The order of the low levels of two electrons on three charges 5/4 (isosceles triangle with apex angle 90°, R = 1.25 bohr)

Two electrons move in the continuum around fixed point charges: X(1) and X(3) are each a distance R from X(2), at an angle of 90°, where R = 1.25. In atomic units Ĥ = h₁ + h₂ + 1/r₁₂, with h = −∇²/2 − (5/4)/r_X(1) − (5/4)/r_X(2) − (5/4)/r_X(3). Energies omit the Coulomb energy among the centres, 2·(25/16)/1.25 + (25/16)/1.768 ≈ 3.384. The point group is C2v, with X(1) at (0, 0.88, −0.29), X(2) at (0, 0, 0.59) and X(3) at (0, −0.88, −0.29). Levels are numbered 1¹A₁, 2¹A₁, … in each sector. How much of their order can be proved?

Bounds are rounded outwards (lower ones down, upper ones up). Gaps come from the printed numbers.

The states of h below −0.327 are counted by the eigenvalues above 1 of its Birman–Schwinger kernel. Expanding that in 1518 Sturmians, with a bound on the rest, shows that eigenvalue number 31 is at most 0.959, so there are only 30: 13×a₁ + 7×b₂ + 7×b₁ + 3×a₂. Gaussian orbitals |i⟩ approximate those, and 5×a₁ + 2×b₂ + a₂ + 2×b₁ more allow for correlation. Bounds on their residuals prove h ≥ Σ eᵢ|i⟩⟨i| − 0.327(1 − P), where P projects on all 40. These are the main ones used below, with their radius about the centre of charge, their mean inverse distance from each kind of centre (which shows where they sit) and their e:

orbital | √⟨r²⟩ | ⟨1/r_X(1)⟩ | ⟨1/r_X(2)⟩ | e
1a₁ | 1.06 | 1.00 | 1.29 | −2.9181
1b₂ | 1.50 | 1.05 | 0.72 | −1.9053
2a₁ | 1.63 | 0.73 | 0.98 | −1.6062
1b₁ | 1.95 | 0.58 | 0.63 | −1.3346
3a₁ | 2.7 | 0.46 | 0.54 | −1.0926
4a₁ | 2.8 | 0.51 | 0.45 | −0.8646
2b₂ | 3.0 | 0.45 | 0.44 | −0.8279
1a₂ | 3.0 | 0.41 | 0.39 | −0.7745
3b₂ | 3.6 | 0.40 | 0.36 | −0.7730
6a₁ | 3.8 | 0.34 | 0.39 | −0.7157

Without repulsion a configuration has its bare energy, the sum of its e. A state with an electron outside P is only known to lie above −2.9181 − 0.327 = −3.2451, a ceiling on every bound from these orbitals. Bazley's projection restores part of the repulsion: by Cauchy–Schwarz, 1/r₁₂ is at least the operator that is (Q r₁₂ Q)⁻¹ on a set Q of configurations and 0 elsewhere, so that replacement lowers every level. Here Q holds all 1600 products, and the true Ĥ in the same space gives upper bounds (21 s). Each gap is relative to the level's distance below the one-electron ion at −2.917.

level | leading configuration (uncertified) | its bare energy | lower | upper | gap
1¹A₁ | (1a₁)² 96% | −2.9181 − 2.9181 = −5.8362 | −5.002 | −4.964 | 1.9%
1³B₂ | 1a₁ 1b₂ 98% | −2.9181 − 1.9053 = −4.8234 | −4.270 | −4.259 | 0.82%
1¹B₂ | 1a₁ 1b₂ 92% | −2.9181 − 1.9053 = −4.8234 | −4.039 | −3.994 | 4.2%
1³A₁ | 1a₁ 2a₁ 97% | −2.9181 − 1.6062 = −4.5243 | −3.977 | −3.967 | 0.95%
2¹A₁ | 1a₁ 2a₁ 87% | −2.9181 − 1.6062 = −4.5243 | −3.822 | −3.788 | 3.9%
1³B₁ | 1a₁ 1b₁ 96% | −2.9181 − 1.3346 = −4.2527 | −3.757 | −3.748 | 1.1%
1¹B₁ | 1a₁ 1b₁ 89% | −2.9181 − 1.3346 = −4.2527 | −3.685 | −3.666 | 2.5%
2³A₁ | 1a₁ 3a₁ 94% | −2.9181 − 1.0926 = −4.0107 | −3.621 | −3.615 | 0.86%
3¹A₁ | 1a₁ 3a₁ 85% | −2.9181 − 1.0926 = −4.0107 | −3.575 | −3.558 | 2.7%
4¹A₁ | 1a₁ 4a₁ 77% | −2.9181 − 0.8646 = −3.7827 | −3.410 | −3.396 | 2.9%
3³A₁ | 1a₁ 4a₁ 82% | −2.9181 − 0.8646 = −3.7827 | −3.406 | −3.393 | 2.7%
2³B₂ | 1a₁ 2b₂ 45% | −2.9181 − 0.8279 = −3.7460 | −3.405 | −3.397 | 1.7%
2¹B₂ | 1a₁ 2b₂ 72% | −2.9181 − 0.8279 = −3.7460 | −3.393 | −3.379 | 3.0%
3³B₂ | 1a₁ 3b₂ 44% | −2.9181 − 0.7730 = −3.6911 | −3.367 | −3.356 | 2.5%
3¹B₂ | 1a₁ 3b₂ 68% | −2.9181 − 0.7730 = −3.6911 | −3.359 | −3.345 | 3.3%
1³A₂ | 1a₁ 1a₂ 86% | −2.9181 − 0.7745 = −3.6926 | −3.352 | −3.342 | 2.4%
1¹A₂ | 1a₁ 1a₂ 85% | −2.9181 − 0.7745 = −3.6926 | −3.351 | −3.340 | 2.6%
4³A₁ | 1a₁ 6a₁ 59% | −2.9181 − 0.7157 = −3.6338 | −3.345 | −3.336 | 2.1%

The same calculation puts every other level at −3.330 or above, so exactly 9·1 + 9·3 = 36 states lie lower, counting each level's spin and spatial degeneracy. The proved order is 1¹A₁ < 1³B₂ < 1¹B₂ < 1³A₁ < 2¹A₁ < 1³B₁ < 1¹B₁ < 2³A₁ < 3¹A₁ < {4¹A₁, 3³A₁, 2³B₂, 2¹B₂} < {3³B₂, 3¹B₂, 1³A₂, 1¹A₂, 4³A₁}, with chains of overlapping enclosures in braces. Within braces, 4¹A₁ and 2³B₂ lie below 2¹B₂; 3³B₂ lies below 1³A₂, 1¹A₂ and 4³A₁.

Separate Temple–Lehmann bounds with correlated Gaussians narrow 1¹A₁ to [−4.96819165, −4.96818635], 1³B₂ to [−4.26057082, −4.26056148] and 1¹B₂ to [−4.0002626, −4.0002384].

Where one configuration makes up at least half of both a triplet and a singlet of the same symmetry, the best of these enclosures test Hund's rule. The means are those of the pure configuration in each spin:

configuration | levels | ⟨r₁₂⟩ | ⟨1/r₁₂⟩ | singlet − triplet | lower level
1a₁ 1b₂ | 1³B₂, 1¹B₂ | 1.97, 1.42 | 0.583, 0.933 | [0.26029888, 0.26033242] | triplet
1a₁ 2a₁ | 1³A₁, 2¹A₁ | 1.99, 1.59 | 0.584, 0.857 | [0.145, 0.189] | triplet
1a₁ 1b₁ | 1³B₁, 1¹B₁ | 2.18, 1.92 | 0.535, 0.676 | [0.063, 0.091] | triplet
1a₁ 3a₁ | 2³A₁, 3¹A₁ | 2.74, 2.67 | 0.424, 0.520 | [0.040, 0.063] | triplet
1a₁ 4a₁ | 3³A₁, 4¹A₁ | 2.77, 2.74 | 0.432, 0.473 | [−0.017, 0.010] | undecided
1a₁ 1a₂ | 1³A₂, 1¹A₂ | 3.02, 3.00 | 0.390, 0.409 | [−0.009, 0.012] | undecided